Magnetization steps of spins 1 on a trivalent cage of 3 triangles, 3 quadrilaterals, 1 hexagon and 3 heptagons

All 16 sites have spin s = 1. H = Σ J Sᵢ·Sⱼ over 24 bonds:
J = 1 on the path 1–2–…–16, 1–4, 1–5, 2–10, 3–13, 6–16, 7–9, 8–11, 12–15, 14–16
Bound the lowest energy E(S) of each total spin. With M the total Sᶻ, which M are provably the ground state's in H − hM?

Bounds on E(S) are rounded outwards (lower ones down, upper ones up), and the largest ε is rounded up. Gaps come from the printed bounds.

The polarized state has E(16) = 24×1 = 24. A magnon Σ uᵢS⁻ᵢ lowers this by ε if εuᵢ = Σⱼ J sⱼ(uᵢ − uⱼ). Here Σⱼ J sⱼ is 3 on every site, which leads to ε(ε² − 9ε + 19)(ε³ − 9ε² + 23ε − 16)(ε⁵ − 15ε⁴ + 84ε³ − 214ε² + 236ε − 79)² = 0. The largest ε is the top root of ε² − 9ε + 19, just under 5.6181. With each spin split into 2s spins 1/2, magnons are bosons whose hard cores and SᶻSᶻ repulsion (J > 0) only raise the energy, so E(16 − k) ≥ 24 − 5.6181k, and ε is the saturation field.

For S = 3, split H − 1.5M into solvable pieces and their symmetry images, whose minima add up to a lower bound. S(A) sums the spins on the sites A, and a ⊗ b → c gives the sizes of two spins and of their sum. M′ is a piece's own M:
  0.7 S₁·S₂ − 0.7M′ is least at 1 ⊗ 1 → 0: 0.7×(−2) − 0.7×0 = −1.4; likewise S₃·S₄, S₈·S₁₁, S₉·S₁₀, S₁₂·S₁₅ and S₁₃·S₁₄
  0.4 S₂·S₃ − 0.4M′ is least at 1 ⊗ 1 → 0: 0.4×(−2) − 0.4×0 = −0.8; likewise S₁₀·S₁₁ and S₁₂·S₁₃
  0.4 S₂·S₁₀ − 0.4M′ is least at 1 ⊗ 1 → 0: 0.4×(−2) − 0.4×0 = −0.8; likewise S₃·S₁₃ and S₁₁·S₁₂
  0.3 S₅·S₆ − 0.3M′ is least at 1 ⊗ 1 → 0: 0.3×(−2) − 0.3×0 = −0.6; likewise S₆·S₇ and S₆·S₁₆
  0.3 S₂·S(1,3,10) is least at 1 ⊗ 3 → 2: 0.3×(−4) = −1.2 [6 images]
  0.1 S₆·S(5,7) − 0.2M′ is least at 1 ⊗ 2 → 1: 0.1×(−3) − 0.2×1 = −0.5; likewise S₆·S(5,16) and S₆·S(7,16)
  0.5 S₆·S(5,7,16) is least at 1 ⊗ 3 → 2: 0.5×(−4) = −2
  0.5 S(1,4,5)² − 0.8M′ is least at spin 0: 0.5×0 − 0.8×0 = 0; likewise S(7,8,9)² and S(14,15,16)²
Bonds in several pieces get their full J: 0.7 + 0.3 = 1 on 1–2; 0.4 + 2×0.3 = 1 on 2–3, 2–10; 0.5 + 0.3 + 2×0.1 = 1 on 5–6 (and bonds equivalent by symmetry). The pieces' fields total 0.8 + 0.7 = 1.5 on 1, 4, 8, 9, 14, 15; 0.7 + 2×0.4 = 1.5 on 2, 3, 10, 11, 12, 13; 0.8 + 0.3 + 2×0.2 = 1.5 on 5, 7, 16; 3×0.3 + 3×0.2 = 1.5 on 6. Subtract the squares' s(s+1) terms, 9. The sum is −6×1.4 − 3×0.8 − 3×0.8 − 3×0.6 − 6×1.2 − 3×0.5 − 2 − 9 = −34.7, so at M = S, E(S) ≥ −34.7 + 1.5S.

A moment bound minimizes ⟨H⟩ requiring only ⟨O†O⟩ ≥ 0 for spin polynomials O of a given degree, and that S² acts as S(S+1) in the moments used. From degree 2 it also uses two facts about a sector's lowest state: ⟨[H, Sᵢ·Sⱼ×Sₖ]⟩ = 0, and ⟨[O, [H, O]]⟩ ≥ 0 for O = Σ c Sᵢ·Sⱼ. At S = 3 the sizes are 24 (<0.1 s) and 1280 (4 s) moments. Certified bounds on E(S), with the pieces retuned for each S:
S | multiplets | magnons ≥ | pieces ≥ | degree 1 ≥ | degree 2 ≥ | trial ≤
15 | 15 | 18.381 | 18.000 | 1.812 | 18.103 | 18.382
14 | 120 | 12.763 | 12.000 | −3.225 | 12.613 | 13.109
13 | 664 | 7.145 | 6.000 | −7.921 | 7.483 | 8.149
12 | 2820 | 1.527 | 0.600 | −12.277 | 2.712 | 3.409
11 | 9708 | −4.091 | −4.500 | −16.294 | −1.702 | −0.920
10 | 28,000 | −9.709 | −9.500 | −19.974 | −5.757 | −4.862
9 | 69,120 | −15.327 | −14.000 | −23.317 | −9.454 | −8.485
8 | 148,122 | −20.945 | −18.000 | −26.324 | −12.792 | −11.880
7 | 278,070 | −26.563 | −21.000 | −28.995 | −15.770 | −14.913
6 | 459,576 | −32.181 | −24.000 | −31.331 | −18.388 | −17.590
5 | 669,240 | −37.800 | −26.667 | −33.333 | −20.639 | −19.906
4 | 854,880 | −43.418 | −28.417 | −35.000 | −22.515 | −21.847
3 | 945,504 | −49.036 | −30.167 | −36.334 | −24.001 | −23.389
2 | 877,320 | −54.654 | −31.000 | −37.329 | −25.075 | −24.467
1 | 625,992 | −60.272 | −31.000 | −37.938 | −25.724 | −25.002
0 | 227,475 | −65.890 | −31.000 | −38.077 | −25.947 | −25.186

Relative to the spectrum's width, about 24 + 25.186 = 49.186, the worst gaps to the trial energies are 83% for magnons (at S = 0), 14% for pieces (at S = 3), 34% for degree 1 (at S = 15) and 2.0% for degree 2 (at S = 9).

M = S is lowest wherever its trial energy − hS is below the lower bound − hS′ of every other spin S′. That proves no step below saturation.